The saturation field of the two-orbital Kanamori model on the square lattice with diagonal bonds

Spin-½ electrons move on an infinite two-dimensional lattice. Each site i also has a second orbital, labelled i′. The bond vectors, in the lattice basis, are of two types:
  α (sides): (1,0), (0,1), with t = 1, t′ = 1
  β (diagonals): (1,1), (1,−1), with t = 0.5, t′ = 0.5
Each site has eight bonds.

  H = Σ_bonds [−t T_ij − t′ T_i′j′] + Σ_sites [U d_i + U₂ d_i′ + U′ n_i n_i′ − J_H(2 S_i·S_i′ + (1/2) n_i n_i′ − P_ii′)],

with T_ij = Σ_σ (c†_iσ c_jσ + h.c.), n_i = n_i↑ + n_i↓, d_i = n_i↑ n_i↓, S_i the spin at i and P_ij = c†_i↑ c†_i↓ c_j↓ c_j↑ + h.c. Here U = 4, U₂ = 4, U′ = 3.2 and J_H = 0.4. There are n = 2 electrons per site. A field adds −ω times the total Sᶻ. What is the least ω = ω_c at which the state with all spins up is a ground state?

Bounds are rounded outwards (lower ones down, upper ones up), and Lanczos's values of Δ up. Percentages come from the printed bounds.

A lower bound on ω_c. The polarized state cannot hop, and is an eigenstate of H with energy 2.8 per site. If one flipped spin changes H by Δ, a dilute gas of them wins for ω < −Δ. Apply S⁻_i + S⁻_i′, summed over the cells R with phase exp(ik·R) at k = (π, π). Lanczos's recursion from this state has the diagonal elements 0, 4.4, 4.4, 4.4, 4.4 and squared couplings 16, 20, 15.2, 1636/95. Two vectors give Δ = 2.2 − √(4.84 + 16) ≤ −2.3650, and further ones −3.2108, −3.5060 and −3.6451.
A larger basis has every configuration, up to translation, that H reaches in a few steps from a flip within one site. With 100 of them, the lowest Δ is about 0.000 at k = (0, 0), −1.577 at (0, π/2), −3.098 at (0, π), −1.349 at (π/3, π/3), −3.151 at (2π/3, 2π/3), −3.329 at (π, π/2) and −3.549 at (π, π). At k = (π, π) the proved bounds are:
steps | configurations | ω_c is at least
1 | 36 | 3.0313
2 | 100 | 3.5489
3 | 196 | 3.6993
4 | 324 | 3.7550
6 | 676 | 3.7892
7 | 900 | 3.7944
The flip can also fall apart. A hole at k = (0, π) changes H by at most −4.8000, and a distant down electron at k = (0, 0) by at most 1.2000, so ω_c ≥ 3.6, which is no better.

An upper bound. Spread the terms of one cell of H − ωSᶻ − μ Σ (n_i + n_i′) over equivalent places in a cluster operator h, or in several (I, II, …). The whole is then a positive sum of symmetric copies of these, so if all spins up is lowest in each, it is an exact ground state. The table has the least ω for which this was proved, with each type of term's total shared equally and with the shares optimized. In equal sharing, each of several clusters counts once for every symmetric copy that it has per cell. Sites are named by position, so 10 is the site at (1,0).
row | sites | bonds | equal weights | optimized | excess over 3.7944 | seconds
(a) | 00 01; 01 10 | 1α; 1β | 14.026 | 10.085 | 166% | 0.3
(b) | 00 01 10 | 2α 1β | 6.728 | 6.728 | 77% | 0.4
(c) | 00 01 10 11 | 4α 2β | 5.380 | 5.380 | 42% | 8

Row (a), with sites numbered from 1 as listed, has bonds α 12 in I and β 12 in II. At ω = 10.09 and μ = 4.244, take
  h on I = −2 T_12 − 2 T_1′2′ + 0.267(P_11′ + P_22′)/2 − 0.533(S_1·S_1′ + S_2·S_2′)/2 + 2.666(d_1 + d_2)/2 + 2.666(d_1′ + d_2′)/2 + 2(n_1 n_1′ + n_2 n_2′)/2 − 2.573(n_1 + n_2)/2 − 2.573(n_1′ + n_2′)/2 − 6.726(Sᶻ_1 + Sᶻ_2)/2 − 6.726(Sᶻ_1′ + Sᶻ_2′)/2.
  h on II = −T_12 − T_1′2′ + 0.133(P_11′ + P_22′)/2 − 0.267(S_1·S_1′ + S_2·S_2′)/2 + 1.334(d_1 + d_2)/2 + 1.334(d_1′ + d_2′)/2 + (n_1 n_1′ + n_2 n_2′)/2 − 1.671(n_1 + n_2)/2 − 1.671(n_1′ + n_2′)/2 − 3.364(Sᶻ_1 + Sᶻ_2)/2 − 3.364(Sᶻ_1′ + Sᶻ_2′)/2.
All spins up has −10.00525 and −5.77275. With Sᶻ lower by ½, 1, 3/2, … the lowest levels exceed that by about 0.03, 0.03, 0.03, 0.002, 3.39, 6.76, 10.12, 13.45 on I; 0.21, 0.02, 0.20, 0.003, 1.88, 3.38, 5.25, 6.73 on II. So ω_c ≤ 10.09. The table's 10.085 has a separate certificate, not shown, with less rounded coefficients.

Row (b) has bonds α 12 13, β 23. At ω = 6.73 and μ = 4.562, take
  h = −2(T_12 + T_13)/2 − 2(T_1′2′ + T_1′3′)/2 − T_23 − T_2′3′ + 0.133 P_11′ + 0.267(P_22′ + P_33′)/2 − 0.267 S_1·S_1′ − 0.533(S_2·S_2′ + S_3·S_3′)/2 + 1.333 d_1 + 2.667(d_2 + d_3)/2 + 1.333 d_1′ + 2.667(d_2′ + d_3′)/2 + n_1 n_1′ + 2(n_2 n_2′ + n_3 n_3′)/2 − 1.521 n_1 − 3.041(n_2 + n_3)/2 − 1.521 n_1′ − 3.041(n_2′ + n_3′)/2 − 2.243 Sᶻ_1 − 4.487(Sᶻ_2 + Sᶻ_3)/2 − 2.243 Sᶻ_1′ − 4.487(Sᶻ_2′ + Sᶻ_3′)/2.
All spins up has −13.054. The levels exceed that by about 0.001, 0.09, 0.05, 0.002, 0.38, 0.97, 2.63, 4.49, 6.78, 9.07, 11.22, 13.46. So ω_c ≤ 6.73. The table's 6.728 has a separate certificate.

Row (c) has bonds α 12 13 24 34, β 14 23. At ω = 5.38 and μ = 3.845, take
  h = −2(T_12 + T_13 + T_24 + T_34)/4 − 2(T_1′2′ + T_1′3′ + T_2′4′ + T_3′4′)/4 − (T_14 + T_23)/2 − (T_1′4′ + T_2′3′)/2 + 0.4(P_11′ + P_22′ + P_33′ + P_44′)/4 − 0.8(S_1·S_1′ + S_2·S_2′ + S_3·S_3′ + S_4·S_4′)/4 + 4(d_1 + d_2 + d_3 + d_4)/4 + 4(d_1′ + d_2′ + d_3′ + d_4′)/4 + 3(n_1 n_1′ + n_2 n_2′ + n_3 n_3′ + n_4 n_4′)/4 − 3.845(n_1 + n_2 + n_3 + n_4)/4 − 3.845(n_1′ + n_2′ + n_3′ + n_4′)/4 − 5.38(Sᶻ_1 + Sᶻ_2 + Sᶻ_3 + Sᶻ_4)/4 − 5.38(Sᶻ_1′ + Sᶻ_2′ + Sᶻ_3′ + Sᶻ_4′)/4.
All spins up has −10.27. The levels exceed that by about 0.01, 0.06, 0.03, 0.00009, 0.05, 0.42, 0.93, 1.52, 2.28, 3.11, 4.09, 5.38, 6.76, 8.13, 9.43, 10.76. So ω_c ≤ 5.38.

Result: 3.7944 ≤ ω_c ≤ 5.38. So no larger complex can lie more than 1.5856 per flip below the best of the trial states. The upper bound comes from row (c), as worked above.